3 particles with the Coulomb repulsion 1/r in a periodic 2D cell

3 identical classical particles lie in a periodic cell of area 3, which is a square. They and their images interact by v(r) = 1/r, in a uniform neutralizing background. Enclose e₀, the least value of the energy per particle e.

Bounds, including those on the frustration, are rounded outwards (lower ones down, upper ones up). Gaps come from the printed bounds.

The edges are 1.732, 1.732, and the wave exp(2πik·x) with indices (n₁ n₂) has k² = q/3, where q = n₁² + n₂². Take Ewald's split v = s + w with s = erfc(√π r)/r, and let a hat denote the Fourier transform. Then e = b + ½ Σ s(r) + ½ Σ m ŵ(k). The first sum is over a particle's partners and images, averaged over particles, and the second over k ≠ 0, with m = |Σ exp(2πik·x)|²/9. The constant is b = [−ŝ(0) − w(0)]/2 = −2. Both sums are nonnegative, and a particle's own images give 1.63×10⁻⁵, so e₀ ≥ −2.000.

A Bravais lattice fits if its reciprocal basis has integer indices with determinant ±3. The best found are:
basis | q | first three r (partners) | ½ Σ s | ½ Σ m ŵ | e, at most
(1 1) (1 −2) | 2, 5 | 0.816 (2), 1.291 (4), 1.633 (2) | 0.052 | 0.052 | −1.896
(1 0) (0 3) | 1, 9 | 0.577 (2), 1.155 (2), 1.732 (4) | 0.2594 | 0.2594 | −1.481
None of 302 numerical descents beats the first.

Following Delsarte and Yudin, move a function g(x) = Σ g_k cos(2πk·x)/3 from the first sum to the second. Both stay nonnegative if g lies below s summed over images and g_k ≥ −ŵ(k), and the bound rises by [g₀ − g(0)]/2. Linear programs find g, and Taylor bounds on boxes prove the inequality. Gaps are relative to the 0.104 between b and the upper bound. Unused waves have g_k = 0, so their ½ Σ m ŵ is dropped, which is listed for the best trial on the same scale. The relaxed (dual) optimum can give an unused wave an impossible m ≤ −0.002, and the first with k² < 5.5 is named.
q up to | waves | lower bound | gap | dropped | violated | seconds
1 | 4 | −1.969 | 70% | 50% | m(2 2) = −0.26 | 0.08
2 | 8 | −1.936 | 38% | 1.8% | m(2 2) = −0.32 | 0.1
5 | 20 | −1.931 | 34% | under 0.1% | m(2 2) = −0.32 | 0.08
10 | 36 | −1.929 | 32% | under 0.1% | – | 0.04
13 | 44 | no gain | – | under 0.1% | – | 0.05
So −1.929 ≤ e₀ ≤ −1.896.

The waves of the best certificate, with m averaged over those related by symmetry (uncertified; 0 means zero within the solvers' tolerance):
indices | number | q | k | ŵ | ŵ + g_k | m, relaxed | m, trial
(1 0) | 4 | 1 | 0.577 | 0.256 | 0.205 | 0 | 0
(1 1) | 4 | 2 | 0.816 | 0.0498 | 0 | 0.33 | 0.50
(2 0) | 4 | 4 | 1.155 | 0.00329 | 0 | 0.50 | 0
(2 1) | 8 | 5 | 1.291 | 0.000939 | 0 | 0.50 | 0.50
(2 2) | 4 | 8 | 1.633 | 2.60×10⁻⁵ | 0.0032 | 0 | 0.50
(3 0) | 4 | 9 | 1.732 | 8.17×10⁻⁶ | 0.00022 | 0 | 1
(3 1) | 8 | 10 | 1.826 | 2.59×10⁻⁶ | 0 | 0.33 | 0
(3 2) | 8 | 13 | 2.082 | 8.69×10⁻⁸ | 0 | 0.50 | 0
Over all waves, and from unrounded values, the trial's ½ Σ (ŵ + g_k) m is 11% of the gap, with 10% from (2 2), and its pairs' s − g is the rest.

The infinite triangular crystal has e = −1.9605. This cell provably frustrates it, by between 0.031 and 0.065 per particle.